The ground-state spin of Fe₈Cu₈ as a sawtooth ring of 8 triangles

Sites 1, 3, 5, 7, 9, 11, 13, 15 are Fe³⁺ (s = 5/2); sites 2, 4, 6, 8, 10, 12, 14, 16 are Cu²⁺ (s = 1/2). H = Σ J Sᵢ·Sⱼ over 24 bonds (model values, cm⁻¹):
J = 60 on 1–3, 1–15, 3–5, 5–7, 7–9, 9–11, 11–13, 13–15
J = 20 on 1–2, 1–16, 2–3, 3–4, 4–5, 5–6, 6–7, 7–8, 8–9, 9–10, 10–11, 11–12, 12–13, 13–14, 14–15, 15–16
Without diagonalizing, which total spin from 0 to 24 has the least energy E(S)? M is the total Sᶻ.

Bounds are rounded outwards (lower ones down, upper ones up). Differences and the percentage come from the printed bounds.

Lieb–Mattis fails on the loop 1–2–3–1, with its 3 antiferromagnetic bonds. A best collinear state turns 3, 7, 11, 15 down and frustrates 1–2, 1–16, 4–5, 5–6, 8–9, 9–10, 12–13, 13–14, for an energy −3400 + 2×200 = −3000 and |M| = 4. Others tie with it at |M| = 0, 1, 2 and 3. A matrix-product state certifies E(0) ≤ −3498.5. Any sector with a lower bound above that is out.

Split H − 260M into solvable pieces and their symmetry images, whose minima add up to a lower bound. S(A) sums the spins on the sites A, and a ⊗ b → c gives the sizes of two spins and of their sum. M′ is a piece's own M:
  40 S₁·S₃ − 80M′ is least at 5/2 ⊗ 5/2 → 1: 40×(−7.75) − 80×1 = −390; likewise S₁·S₁₅, S₃·S₅, S₅·S₇, S₇·S₉, S₉·S₁₁, S₁₁·S₁₃ and S₁₃·S₁₅
  10 S(1,2,3)² − 50M′ is least at spin 3/2: 10×3.75 − 50×(3/2) = −37.5 [8 images]
Bonds in several pieces get their full J: 40 + 20 = 60 on 1–3 (and bonds equivalent by symmetry). The pieces' fields total 2×80 + 2×50 = 260 on 1, 3, 5, 7, 9, 11, 13, 15; 50 on 2, 4, 6, 8, 10, 12, 14, 16. The field missing on single spins costs at most 8×210×(1/2) = 840. Subtract the squares' s(s+1) terms, 1460. The sum is −8×390 − 8×37.5 − 840 − 1460 = −5720, so at M = S, E(S) ≥ −5720 + 260S. That reaches −3498.5 at S ≈ 8.54, and excludes S ≥ 9.

A moment bound minimizes ⟨H⟩ requiring only ⟨O†O⟩ ≥ 0 for spin polynomials O of a given degree (at degree 3, scalars and vectors on connected sites), and that S² acts as S(S+1) in the moments used. Optimality adds two facts about a sector's lowest state: ⟨[H, Sᵢ·Sⱼ×Sₖ]⟩ = 0, and ⟨[O, [H, O]]⟩ ≥ 0 for O = Σ c Sᵢ·Sⱼ. Certified bounds on E(S) (costs are for S = 0), with a dash where one wasn't run:
S | multiplets | degree 1 (12 moments, <0.1 s) ≥ | degree 2 (454, 0.8 s) ≥ | + optimality (454, 1 s) ≥ | + degree 3 (1207, 3 s) ≥ | trial ≤
0 | 611,478 | −4220.1 | −3513.9 | −3510.5 | −3500.6 | −3498.5
1 | 1,771,056 | −4220.1 | −3513.7 | −3510.3 | −3500.3 | −3496.8
2 | 2,750,960 | −4220.1 | −3512.8 | −3509.4 | −3499.4 | −3496.0
3 | 3,463,824 | −4220.1 | −3511.0 | −3507.5 | −3497.9 | –
4 | 3,863,312 | −4220.1 | −3505.0 | −3501.4 | −3494.0 | –
5 | 3,947,944 | −4220.1 | −3453.0 | – | – | –
6 | 3,756,536 | −4212.5 | −3370.0 | – | – | –
7 | 3,356,752 | −4176.2 | −3256.0 | – | – | –
8 | 2,829,904 | −4109.7 | −3110.8 | – | – | –
The spins not listed are already excluded.

Degree 1 removes none; degree 2 removes S = 5 to 8; optimality removes none; degree 3 removes S = 3 and 4. E(0) is enclosed to 2.1 cm⁻¹ (0.060% of 3498.5). The bounds don't decide among S = 0, 1 and 2. The trial energy for S = 1 is 1.7 cm⁻¹ above that for 0, and E(1) is enclosed to 3.5.

Uncertified, symmetrized ⟨Sᵢ·Sⱼ⟩ at S = 0 in the last relaxation (trial state in brackets), for one bond of each symmetry class: −0.08 (−0.08) on 1–2, −7.24 (−7.24) on 1–3.